Classical Heisenberg spins on the triangular lattice, with J₁, J₂, J₄ and J₆

The infinite triangular lattice consists of the integer points (x, y), with metric R² = x² + xy + y². Each site has a classical unit vector S in three dimensions, and H = Σ J Sᵢ·Sⱼ, counting each pair once, with couplings labelled by symmetry class.

class | R² | example | pairs per site
1 | 1 | (0,0) to (1,0) | 3
2 | 3 | (0,0) to (1,1) | 3
4 | 7 | (0,0) to (2,1) | 6
6 | 12 | (0,0) to (2,2) | 3

Bound the ground-state energy per site, E₀, for (J₁, J₂, J₄, J₆) = (6, 3, 1, 6), (−3, 1, 1, −1), (3, −1, 1, 1) and (−4, 3, −1, 1).

Decimal bounds are rounded outwards (lower ones down, upper ones up) after allowing for numerical error, so even a round value can move by one in the last place. The field that saturates the spins is rounded up, and gaps come from the printed bounds.

The Luttinger–Tisza method relaxes |S| = 1 on every site to ⟨|S|²⟩ = 1 on average. The energy is then a quadratic form in Fourier modes, so E₀ ≥ min λ(k), where λ is Λ = ½ Σ J e^(ik·r), summed over the separations r. Here k·r = ux + vy.
Λ = J₁(cos u + cos(u−v) + cos v) + J₂(cos(2u−v) + cos(u+v) + cos(u−2v)) + J₄(cos(3u−v) + cos(3u−2v) + cos(2u+v) + cos(2u−3v) + cos(u+2v) + cos(u−3v)) + J₆(cos(4u−2v) + cos(2u+2v) + cos(2u−4v))

Symmetric points of the zone give:
k₁ = (0°, 0°): 3J₁ + 3J₂ + 6J₄ + 3J₆
k₂ = (180°, 0°): 3J₆ − J₁ − J₂ − 2J₄
k₃ = (−120°, 120°): (6J₂ + 6J₆ − 3J₁ − 6J₄)/2

For (6, 3, 1, 6), in terms of each class's mean C = ⟨Sᵢ·Sⱼ⟩, the energy per site is E = 18C₁ + 9C₂ + 6C₄ + 18C₆ ≥ −51. A squared sum of the spins a, b, c, … of a cluster is never negative, and averaging it over the cluster's symmetry images constrains these means. Brackets give the classes of its pairs. Elaborate squares can do better than simple ones, but are listed only where they match the best bound from λ.
On the rhombus a (0,0), b (1,0), c (0,1), d (1,1) [ab, ac, bc, bd, cd in class 1; ad in 2], ⟨|a + b + c + d|²⟩ = 4 + 10C₁ + 2C₂, so L₁ = 2 + 5C₁ + C₂ ≥ 0.
On the 5-site cluster a (0,−1), b (0,0), c (1,0), d (1,1), e (2,1) [ab, bc, cd, de in 1; ac, bd, ce in 2; ad, be in 4; ae in 6], L₂ = ⟨|a + b + c + d + e|²⟩ = 5 + 8C₁ + 6C₂ + 4C₄ + 2C₆ ≥ 0.
On a (0,0), b (1,0), c (0,1), d (1,1), e (2,2) [ab, ac, bc, bd, cd in 1; ad, de in 2; be, ce in 4; ae in 6], L₃ = ⟨|a + b + c + d + e|²⟩ = 5 + 10C₁ + 4C₂ + 4C₄ + 2C₆ ≥ 0.
On (2,−2), (−2,0), (0,2) [all pairs in class 6], ⟨|a + b + c|²⟩ = 3 + 6C₆, so L₄ = 1 + 2C₆ ≥ 0. So E + 17 = L₁ + L₂ + (1/2)L₃ + (15/2)L₄ ≥ 0.
In floating point, λ = 51, 7, 15 at the symmetric points. A numerical search suggests the line k = (q, 0). Along it, with t = cos q, λ = 48t⁴ + 8t³ − 14t² + 14t − 5, which is least at t = −0.5861. The least found is −13.9612, at k = (125.9°, 0°). A grid of N steps along each reciprocal period misses at most B(2π/N)²/8, where B sums bounds on Λ's second derivatives in those phases. With B = 404, the grids N = 8, 64, 8192 (refined only where needed, in interval arithmetic) have the least λ = −12.7279, −13.8981, −13.9612, and so prove E₀ ≥ −43.9, −14.39, −13.9613.
Coplanar spins at azimuth k·r on the site at r, with k = (125.9°, 0°), all at polar angle 90° (as whenever none is given), have C = (−0.05758, −0.49503, 0.01798, −0.47652) and E ≤ −13.9611. So −13.9613 ≤ E₀ ≤ −13.9611. Relative to the size of the upper bound, the gaps were 265% (bonds), 22% (squares) and 0.0014% (Luttinger–Tisza, all from the grid and rounding). The lower bound used only ⟨|S|²⟩ = 1, so it holds for every mode. The uniform mode has eigenvalue 51, so at magnetization M, E ≥ −13.9613 + 64.9613M², and a field h ≥ 129.93, which adds −hM, saturates the spins.

For (−3, 1, 1, −1), E = −9C₁ + 3C₂ + 6C₄ − 3C₆ ≥ −21.
On the sites of L₃, L₅ = ⟨|b + c + e − a − d|²⟩ = 5 − 6C₁ + 4C₄ − 2C₆ ≥ 0.
On the centred triangle a (1,−1), b (−1,0), c (0,0), d (0,1) [ac, bc, cd in 1; ab, ad, bd in 2], ⟨|a + b − c + d|²⟩ = 4 − 6C₁ + 6C₂, so L₆ = 2 − 3C₁ + 3C₂ ≥ 0.
On a (3,−1), b (0,0), c (1,0), d (0,1), e (2,2) [bc, bd, cd in 1; ac in 2; ab, ad, ae, ce, de in 4; be in 6], ⟨|a − b + c + d + 2e|²⟩ = 8 − 2C₁ + 2C₂ + 12C₄ − 4C₆, so L₇ = 4 − C₁ + C₂ + 6C₄ − 2C₆ ≥ 0.
On a (0,−2), b (1,0), c (2,0), d (−2,2) [bc in 1; ab, bd in 4; ac, ad, cd in 6], L₈ = ⟨|a + b − 2c + d|²⟩ = 7 − 4C₁ + 4C₄ − 6C₆ ≥ 0. So E + 317/38 = (18/19)L₅ + (17/19)L₆ + (6/19)L₇ + (3/38)L₈ ≥ 0.
Here λ = −3, −3, 3/2 at the symmetric points. A numerical search suggests the line k = (q, −q). Along it, with t = cos q, λ = −64t⁶ + 32t⁵ + 112t⁴ − 32t³ − 58t² + 7, which is least at t = 0.7042. The least found is −7.6576, at k = (45.2°, −45.2°). With B = 128, the grids N = 8, 64, 8192 have the least λ = −7.6569, −7.6569, −7.65756, and so prove E₀ ≥ −17.6, −7.82, −7.6576.
Coplanar spins with k = (45.2°, −45.2°) have C = (0.4674, −0.1430, −0.3300, 0.3473) and E ≤ −7.6575. So −7.6576 ≤ E₀ ≤ −7.6575. The gaps were 174% (bonds), 8.9% (squares) and 0.0013% (Luttinger–Tisza, all from the grid and rounding).

For (3, −1, 1, 1), E = 9C₁ − 3C₂ + 6C₄ + 3C₆ ≥ −21.
On (0,0), (1,0), (0,1) [all pairs in class 1], ⟨|a + b + c|²⟩ = 3 + 6C₁, so L₉ = 1 + 2C₁ ≥ 0.
On (0,0), (1,1), (2,2) [ab, bc in 2; ac in 6], ⟨|2b − a − c|²⟩ = 6 − 8C₂ + 2C₆, so L₁₀ = 3 − 4C₂ + C₆ ≥ 0.
On the sites of L₇, ⟨|a + b + c + 2d + e|²⟩ = 8 + 10C₁ + 2C₂ + 14C₄ + 2C₆, so L₁₁ = 4 + 5C₁ + C₂ + 7C₄ + C₆ ≥ 0.
On a (0,0), b (1,0), c (0,1), d (2,2) [ab, ac, bc in 1; bd, cd in 4; ad in 6], ⟨|a + b + c + d|²⟩ = 4 + 6C₁ + 4C₄ + 2C₆, so L₁₂ = 2 + 3C₁ + 2C₄ + C₆ ≥ 0. So E + 101/12 = (11/12)L₉ + (5/6)L₁₀ + (1/3)L₁₁ + (11/6)L₁₂ ≥ 0.
Here λ = 15, −1, −15/2 at the symmetric points. A numerical search suggests the line k = (180° + q, 2q). Along it, with t = cos q, λ = 64t⁶ − 32t⁵ − 80t⁴ + 48t³ + 26t² − 24t − 3, which is least at t = 0.7212. The least found is −7.6604, at k = (223.8°, 87.7°). With B = 128, the grids N = 8, 64, 8192 have the least λ = −7.6569, −7.6569, −7.6604, and so prove E₀ ≥ −17.6, −7.82, −7.6605.
Coplanar spins with k = (−136.2°, 87.7°) have C = (−0.467393, 0.775515, −0.314513, 0.253240) and E ≤ −7.6604. So −7.6605 ≤ E₀ ≤ −7.6604. The gaps were 174% (bonds), 9.9% (squares) and 0.0013% (Luttinger–Tisza, all from the grid and rounding).

For (−4, 3, −1, 1), E = −12C₁ + 9C₂ − 6C₄ + 3C₆ ≥ −30.
On the sites of L₂, L₁₃ = ⟨|a − b + c − d + e|²⟩ = 5 − 8C₁ + 6C₂ − 4C₄ + 2C₆ ≥ 0. So E + 15/2 = (3/2)L₁₃ ≥ 0.
Here λ = −6, 6, 21 at the symmetric points. A numerical search suggests the line k = (q, 0). Along it, with t = cos q, λ = 8t⁴ − 8t³ − 2t² + 2t − 6, which is least at t = −0.3090. The least found is −13/2, at k = (108°, 0°). With B = 156, the grids N = 8, 64, 8192 have the least λ = −6.4142, −6.4966, −13/2, and so prove E₀ ≥ −18.5, −6.69, −6.5001.
Coplanar spins with k = (108°, 0°) have C = (0.12732, −0.47568, −0.10301, −0.43634) and E ≤ −6.4999. So −6.5001 ≤ E₀ ≤ −6.4999. The gaps were 362% (bonds), 15% (squares) and 0.0031% (Luttinger–Tisza, all from the grid and rounding).